The head of the 3 ← 0 band of ⁹Be¹³C⁺

For the ⁴Σ⁻ state of ⁹Be¹³C⁺, with electron spin ignored, let ρ = r/(1.589 Å) > 0 be the scaled bond length and z = 1 − 1/ρ. At rotational quantum number J, in cm⁻¹,

H_J = 1.254(−d²/dρ² + J(J + 1)/ρ²) + V, V = 240100z² − 126000z³ − 520000z⁴ − 656000z⁵ + 4400000z⁶.

The constant B = 1.254 belongs to the reduced mass 5.323 u. V was fitted to CCSD(T)/def2-TZVPP energies from 1.32 to 2.06 Å (rms error 20 cm⁻¹ about its unrounded minimum) and made to keep a single well outside that range; the rounded numbers define H_J.

Its eigenvalues are E(v, J), v = 0, 1, …. The R branch has lines R(J) = E(3, J + 1) − E(0, J). Find a J at which they stop rising and turn back, and prove it. All claims are about this model, not about experiment.

Bounds, including derived ones, are rounded outwards (lower ones down, upper ones up). Widths come from the rounded bounds, not all of which are printed.

An uncertified grid solution has rotational constants B₀ = 1.24734 and B₃ = 1.20500. With m = J + 1 the lines are then near 3168.02 + 2.45234m − 0.04234m², highest at J ≈ 28.0. The centrifugal term −4Dm³, with D = 1.254²/240100 = 6.55×10⁻⁶, moves this to 27.2, and the grid's own lines peak at J = 27. A proof needs opposite signs for

R(27) − R(26) = E(3, 28) − E(3, 27) − E(0, 27) + E(0, 26),
R(28) − R(27) = E(3, 29) − E(3, 28) − E(0, 28) + E(0, 27).

Upper bounds alone decide neither. Sharp lower bounds up to v = 3 need a rough one on v = 4. Sturm's theorem gives V ≥ 172000(z − 0.002)² − 3 on z < 1. This Kratzer potential has the exact levels 172000·0.998²·(1 − g/n²) − 3, with g = 172000/1.254 = 137161.085 and n = v + ½ + √(g + (J + ½)²). Hence E(4, 26) ≥ 4927 (n = 375.799521), E(4, 27) ≥ 4991 (n = 375.872232), E(4, 28) ≥ 5058 (n = 375.947620) and E(4, 29) ≥ 5127 (n = 376.025685).

At J = 28, the 4 functions ρ^(425.6 + k) exp(−418ρ), k = 0, 1, 2, 3, have Ritz values θ = 1554.0693, 2619.9120, 3664.7846, 4689.0165, rounded up. The residuals (H − θᵢ)φᵢ of the Ritz vectors have the Gram matrix

G ≈ [22.84940, −142.6550, −13.46205, 27.75837; −142.6550, 922.8447, −182.3774, −74.92117; −13.46205, −182.3774, 2287.611, −351.1692; 27.75837, −74.92117, −351.1692, 4472.396].

The distances to 5058 are d = 3503.931, 2438.088, 1393.215, 368.9836. Lehmann's lower bounds are the eigenvalues of the matrix form of Temple's formula,

θᵢδᵢⱼ − Gᵢⱼ/√(dᵢdⱼ) ≈ [1554.0627, 0.0488, 0.0061, −0.0244; 0.0488, 2619.5334, 0.0990, 0.0790; 0.0061, 0.0990, 3663.1426, 0.4898; −0.0244, 0.0790, 0.4898, 4676.8956],

namely E(0, 28) ≥ 1554.0626, E(1, 28) ≥ 2619.5334, E(2, 28) ≥ 3663.1423 and E(3, 28) ≥ 4676.8958.

The table's first two rows take their upper bounds from ρ^425.6 to ρ^428.6, times exp(−418ρ), and each later row adds one power at either end. Widths of enclosures are relative to 2B = 2.508, the spacing of lines near the band's origin. Bounds that are not printed are kept to 6 decimals. Lehmann's times leave out optimizing the Kratzer potential and the exponents.

lower bounds | width of E(0, 28) | width of E(3, 28) | R(27) − R(26) | R(28) − R(27) | time
Kratzer | 3630% | 20700% | [−610, 610] | [−610, 610] | 200 ms
Lehmann, 4 functions | 0.27% | 483% | [−13, 13] | [−13, 13] | 30 ms
Lehmann, 6 functions | 0.00096% | 463% | [−12, 12] | [−12, 12] | 30 ms
Lehmann, 8 functions | 8.0×10⁻⁵% | 0.79% | [0.018, 0.055] | [−0.078, −0.033] | 30 ms
Lehmann, 10 functions | 4.0×10⁻⁵% | 0.27% | [0.031, 0.045] | [−0.061, −0.047] | 40 ms
Lehmann, 12 functions | 4.0×10⁻⁵% | 0.00048% | [0.038181, 0.038208] | [−0.053814, −0.053787] | 50 ms

Both signs are first decided with 8 functions. The last row gives

J | E(0, J) | E(3, J + 1) | R(J)
26 | [1417.952521, 1417.952522] | [4620.637149, 4620.637162] | [3202.684627, 3202.684641]
27 | [1484.790641, 1484.790642] | [4687.513464, 4687.513476] | [3202.722822, 3202.722835]
28 | [1554.063739, 1554.063740] | [4756.732761, 4756.732774] | [3202.669021, 3202.669035]

So the R branch of ⁹Be¹³C⁺ turns back at J = 27, about 34.7 cm⁻¹ above the band's origin. The rigid estimate 28.0 is 1 line too late, and the corrected one, 27.2, names the right line.

Gaps and ratios use the printed bounds unless stated. Intermediate decimals and uncertified values are each rounded from full precision.